Temple and Schur bounds for V₂Cr₂ as an open chain of 4

Sites 1, 4 are V⁴⁺ (s = 1/2); sites 2, 3 are Cr³⁺ (s = 3/2). H = Σ J Sᵢ·Sⱼ over 3 bonds (model values, cm⁻¹):
J = 34 on 3–4
J = 20 on 1–2
J = 16 on 2–3
Bound E(S), the lowest energy of total spin S, and find the ground state's spin.

Bounds are rounded outwards (lower ones down, upper ones up), and the squared elements w and the terms of Schur's sum are rounded up. Errors and differences come from the printed numbers.

With S(…) summing spins, H is H₀ = 34 S₃·S₄ + 16 S(1,3,4)·S₂ plus V = 4 S₁·S₂ − 16 S₂·S₄. If S(3,4) and S(1,3,4) have spins a and b, H₀ has Kambe's levels ε = 17 a(a+1) − 8 b(b+1) + 8 S(S+1) − 106.5. Piece by piece,
  4 S₁·S₂ ≥ −4×(1/2)×(3/2 + 1) = −5
  −16 S₂·S₄ ≥ −16×(3/2)×(1/2) = −12
So V ≥ −5 − 12 = −17.

By Weyl, a sector's nth level is at least its nth ε − 17; ρ is this bound for n = 2. Its first Kambe state has ⟨H⟩ = η ≥ E, where each bond of V adds J × projection factors × the dot product of the groups it joins. V's squared elements w to other states follow from 6j symbols, and only nonzero ones are listed. Temple gives E ≥ η − Σw/(ρ − η) if η < ρ. The Schur complement gives E ≥ L if L < ρ and Σ w/(ε − 17 − L) ≤ η − L.

S = 1, 4 multiplets: (a, b) = (1, 3/2) at ε = −86.5, (1, 1/2) at −62.5, (2, 5/2) at −58.5, (2, 3/2) at −18.5.
  η = −86.5 + 4×(1/3)×(−11/4) − 16×(−1/6)×(−11/4) = −97.5, and ρ = −79.5.
  To (2, 5/2) at −58.5: w = 16²×27/80 = 86.4
  To (2, 3/2) at −18.5: w = 16²×121/960 < 32.27
  Temple: E ≥ −97.5 − 118.67/18 ≥ −104.10, worse than Weyl's −103.5.
  Schur: L = −101.34 works, as 86.4/25.84 + 32.27/65.84 ≤ 3.344 + 0.491 = 3.835 ≤ 3.84.

S = 0, 2 multiplets: (a, b) = (1, 3/2) at ε = −102.5, (2, 3/2) at −34.5.
  η = −102.5 + 4×(1/3)×(−15/4) − 16×(−1/6)×(−15/4) = −117.5, and ρ = −51.5.
  To (2, 3/2) at −34.5: w = 16²×15/64 = 60
  Temple: E ≥ −117.5 − 60/66 ≥ −118.41.
  Schur: L = −118.4 works, as 60/66.9 ≤ 0.897 ≤ 0.9.

Diagonalization certifies −99.572 ≤ E(1) ≤ −99.571. Errors from that upper end, relative to η − E ≈ −97.5 + 99.571 = 2.071, with Schur and Ritz keeping the lowest Kambe states exactly:
  Weyl: ≥ −103.5 (190%)
  Temple: ≥ −104.10 (219%)
  1 state: ≥ −101.34 (85%), ≤ −97.5 (100%)
  2 states: ≥ −101.37 (87%), ≤ −97.50 (100%)
  3 states: ≥ −99.82 (12%), ≤ −99.12 (22%)
Schur's bound holds at every size, but need not rise with it.
Second-order perturbation theory, −97.5 − 86.4/28 − 32.27/68 ≈ −101.06, is too low by 72% of η − E.

For other spins Weyl gives E(2) ≥ −71.5 from (1, 3/2), E(3) ≥ −23.5 from (1, 3/2), E(4) ≥ 68.5 from (2, 5/2). So S = 0 is lowest, by between −99.572 + 117.5 = 17.928 and −99.571 + 118.4 = 18.829 cm⁻¹.